Cluster expansion of a lattice gas on the rectangular lattice: how to share the energy among clusters

The infinite rectangular lattice consists of the integer points (x, y), with metric R² = x² + 2y². Each site has an occupation n = 0 or 1, and H = Σ V nᵢnⱼ + Σ W nᵢnⱼnₖ + Σ Y nᵢnⱼnₖnₗ − Σ μ nᵢ, counting each pair once, with couplings labelled by symmetry class. W₁ acts on every image of the right triangle (0,0), (1,0), (0,1) (4 per site). W₂ acts on every image of the straight row (0,0), (1,0), (2,0) (1 per site). W₃ acts on every image of the triangle (0,0), (1,0), (2,1) (4 per site). Y acts on every image of the rectangle (0,0), (1,0), (0,1), (1,1) (1 per site).

class | R² | example | pairs per site
1 | 1 | (0,0) to (1,0) | 1
2 | 2 | (0,0) to (0,1) | 1
3 | 3 | (0,0) to (1,1) | 2

Bound the ground-state energy per site, E₀, for (V₁, V₂, V₃, W₁, W₂, W₃, Y, μ) = (3, 1, 1, 1, 1, −1, −1, 13), (3, 2, 2, −1, 1, −1, 1, 3) and (10, 5, −5, 2, 1, 1, 2, 43).

With spatial averages θ = ⟨n⟩, P = ⟨nᵢnⱼ⟩, T = ⟨nᵢnⱼnₖ⟩ and U = ⟨nᵢnⱼnₖnₗ⟩, the energy per site is E = V₁P₁ + V₂P₂ + 2V₃P₃ + 4W₁T₁ + W₂T₂ + 4W₃T₃ + YU − μθ. If a cluster's energy ε averages to E over its symmetry images, then E₀ ≥ min ε. Equal shares divide each coefficient by the number of such terms in the cluster. Optimized shares, from a linear program, move weight between terms that are congruent under the lattice's symmetries. Consistent marginals also allow differences of congruent products that are not in H, which average to zero too. Every bound is checked exactly on all states. The clusters need not be nested, and a site's letter also stands for its value.

sites | cluster | terms in θ, P₁, P₂, P₃, T₁, T₂, T₃, U | states up to symmetry
6 | a (0,0), b (1,0), c (2,0), d (0,1), e (1,1), f (2,1) | 6, 4, 3, 4, 8, 2, 4, 2 | 24
8 | a (−1,0), b (0,0), c (1,0), d (2,0), e (−1,1), f (0,1), g (1,1), k (2,1) | 8, 6, 4, 6, 12, 4, 8, 3 | 76
9 | a (0,0), b (1,0), c (2,0), d (0,1), e (1,1), f (2,1), g (0,2), k (1,2), l (2,2) | 9, 6, 6, 8, 16, 3, 8, 4 | 168
11 | a (0,0), b (1,0), c (2,0), d (−1,1), e (0,1), f (1,1), g (2,1), k (3,1), l (0,2), m (1,2), o (2,2) | 11, 8, 6, 12, 20, 5, 16, 4 | 624

The 6-site cluster can be checked by hand. The table below lists its states up to symmetry, with their sums of the terms in θ, P₁, P₂, P₃, T₁, T₂, T₃, U, and their energies.
For (3, 1, 1, 1, 1, −1, −1, 13), equal shares for (θ, P₁, P₂, P₃, T₁, T₂, T₃, U) are (−13/6, 3/4, 1/3, 1/2, 1/2, 1/2, −1, −1/2), which gives ε₁ ≥ −49/6. Adding (1/3)(ad + cf) − (2/3)be, which averages to 0, gives ε₁′ ≥ −15/2.
For (3, 2, 2, −1, 1, −1, 1, 3), equal shares are (−1/2, 3/4, 2/3, 1, −1/2, 1/2, −1, 1/2), which gives ε₂ ≥ −1. Adding (1/8)(a + c + d + f) − (1/4)(b + e) − (1/6)(ad + cf) + (1/3)be, which averages to 0, gives ε₂′ ≥ −3/4.
For (10, 5, −5, 2, 1, 1, 2, 43), equal shares are (−43/6, 5/2, 5/3, −5/2, 1, 1/2, 1, 1), which gives ε₃ ≥ −28. Adding (ad + cf) − 2be, which averages to 0, gives ε₃′ ≥ −53/2.

abcdef | sums of its terms | 12ε₁ | 12ε₁′ | 12ε₂ | 8ε₂′ | 6ε₃ | 6ε₃′
000000 | 0, 0, 0, 0, 0, 0, 0, 0 | 0 | 0 | 0 | 0 | 0 | 0
000001 | 1, 0, 0, 0, 0, 0, 0, 0 | −26 | −26 | −6 | −3 | −43 | −43
000010 | 1, 0, 0, 0, 0, 0, 0, 0 | −26 | −26 | −6 | −6 | −43 | −43
000011 | 2, 1, 0, 0, 0, 0, 0, 0 | −43 | −43 | −3 | −3 | −71 | −71
000101 | 2, 0, 0, 0, 0, 0, 0, 0 | −52 | −52 | −12 | −6 | −86 | −86
000111 | 3, 2, 0, 0, 0, 1, 0, 0 | −54 | −54 | 6 | 4 | −96 | −96
001001 | 2, 0, 1, 0, 0, 0, 0, 0 | −48 | −44 | −4 | −2 | −76 | −70
001010 | 2, 0, 0, 1, 0, 0, 0, 0 | −46 | −46 | 0 | −1 | −101 | −101
001011 | 3, 1, 1, 1, 1, 0, 0, 0 | −53 | −49 | 5 | 2 | −113 | −107
001100 | 2, 0, 0, 0, 0, 0, 0, 0 | −52 | −52 | −12 | −6 | −86 | −86
001101 | 3, 0, 1, 0, 0, 0, 0, 0 | −74 | −70 | −10 | −5 | −119 | −113
001110 | 3, 1, 0, 1, 0, 0, 1, 0 | −75 | −75 | −9 | −6 | −123 | −123
001111 | 4, 2, 1, 1, 1, 1, 1, 0 | −76 | −72 | 2 | 1 | −132 | −126
010010 | 2, 0, 1, 0, 0, 0, 0, 0 | −48 | −56 | −4 | −4 | −76 | −88
010011 | 3, 1, 1, 1, 1, 0, 0, 0 | −53 | −61 | 5 | 3 | −113 | −125
010101 | 3, 0, 0, 2, 0, 0, 0, 0 | −66 | −66 | 6 | 4 | −159 | −159
010111 | 4, 2, 1, 2, 2, 1, 0, 0 | −52 | −60 | 20 | 14 | −147 | −159
011011 | 4, 2, 2, 2, 4, 0, 0, 1 | −48 | −52 | 16 | 10 | −122 | −128
011101 | 4, 1, 1, 2, 1, 0, 1, 0 | −85 | −81 | −1 | −1 | −165 | −159
011110 | 4, 2, 1, 2, 2, 0, 2, 0 | −82 | −90 | −10 | −6 | −138 | −150
011111 | 5, 3, 2, 3, 5, 1, 2, 1 | −71 | −75 | 7 | 5 | −144 | −150
101101 | 4, 0, 2, 0, 0, 0, 0, 0 | −96 | −88 | −8 | −4 | −152 | −140
101111 | 5, 2, 2, 2, 2, 1, 2, 0 | −98 | −90 | −2 | −2 | −168 | −156
111111 | 6, 4, 3, 4, 8, 2, 4, 2 | −84 | −84 | 0 | 0 | −138 | −138

For (3, 1, 1, 1, 1, −1, −1, 13), take vacancies only where x + 2y ≡ 0 mod 4 (4-site cell). Its moments (θ, P₁, P₂, P₃, T₁, T₂, T₃, U) are (3/4, 1/2, 1/2, 1/2, 1/4, 1/4, 1/2, 0), so E₀ ≤ −15/2. The table gives a lowest state of each cluster under equal shares, and its lower bounds. Gaps, in brackets, are relative to the ordering energy (a uniformly random configuration’s energy minus this one’s), −79/16 + 15/2 = 41/16. Consistent marginals gain nothing over optimized shares on these clusters.

sites | lowest state | equal | optimized
6 | 101111 | −49/6 (26%) | −15/2
8 | 10111101 | −91/12 (3.3%) | −15/2
9 | 111101111 | −74/9 (28%) | −15/2
11 | 11111011111 | −377/44 (42%) | −15/2

So E₀ = −15/2. On 6 sites equal shares pick 101111, which, averaged over the cluster's symmetries, gives ⟨be⟩ = 0 but ⟨ad⟩ = 1, although these are congruent.

For (3, 2, 2, −1, 1, −1, 1, 3), take particles only where 2x + y ≡ 0 mod 4 (4-site cell). Its moments are (1/4, 0, 0, 0, 0, 0, 0, 0), so E₀ ≤ −3/4. Gaps, in brackets, are relative to the ordering energy, −1/16 + 3/4 = 11/16. Consistent marginals gain nothing over optimized shares on these clusters.

sites | lowest state | equal | optimized
6 | 000101 | −1 (36%) | −3/4
8 | 00111100 | −5/6 (12%) | −3/4
9 | 101000101 | −4/3 (85%) | −3/4
11 | 01010001010 | −12/11 (50%) | −3/4

So E₀ = −3/4. On 6 sites equal shares pick 000101, which gives ⟨b⟩ = 0 but ⟨a⟩ = 1/2.

For (10, 5, −5, 2, 1, 1, 2, 43), take particles only where x + y ≡ 0 mod 2 (2-site cell). Its moments are (1/2, 0, 0, 1/2, 0, 0, 0, 0), so E₀ ≤ −53/2. Gaps, in brackets, are relative to the ordering energy, −37/2 + 53/2 = 8. Consistent marginals gain nothing over optimized shares on these clusters.

sites | lowest state | equal | optimized
6 | 101111 | −28 (19%) | −53/2
8 | 10111101 | −349/12 (32%) | −53/2
9 | 101010101 | −260/9 (30%) | −53/2
11 | 10110101101 | −1123/33 (94%) | −53/2

So E₀ = −53/2.

The linear programs for the two largest clusters took 0.08 s on 9 sites and 0.3 s on 11 sites.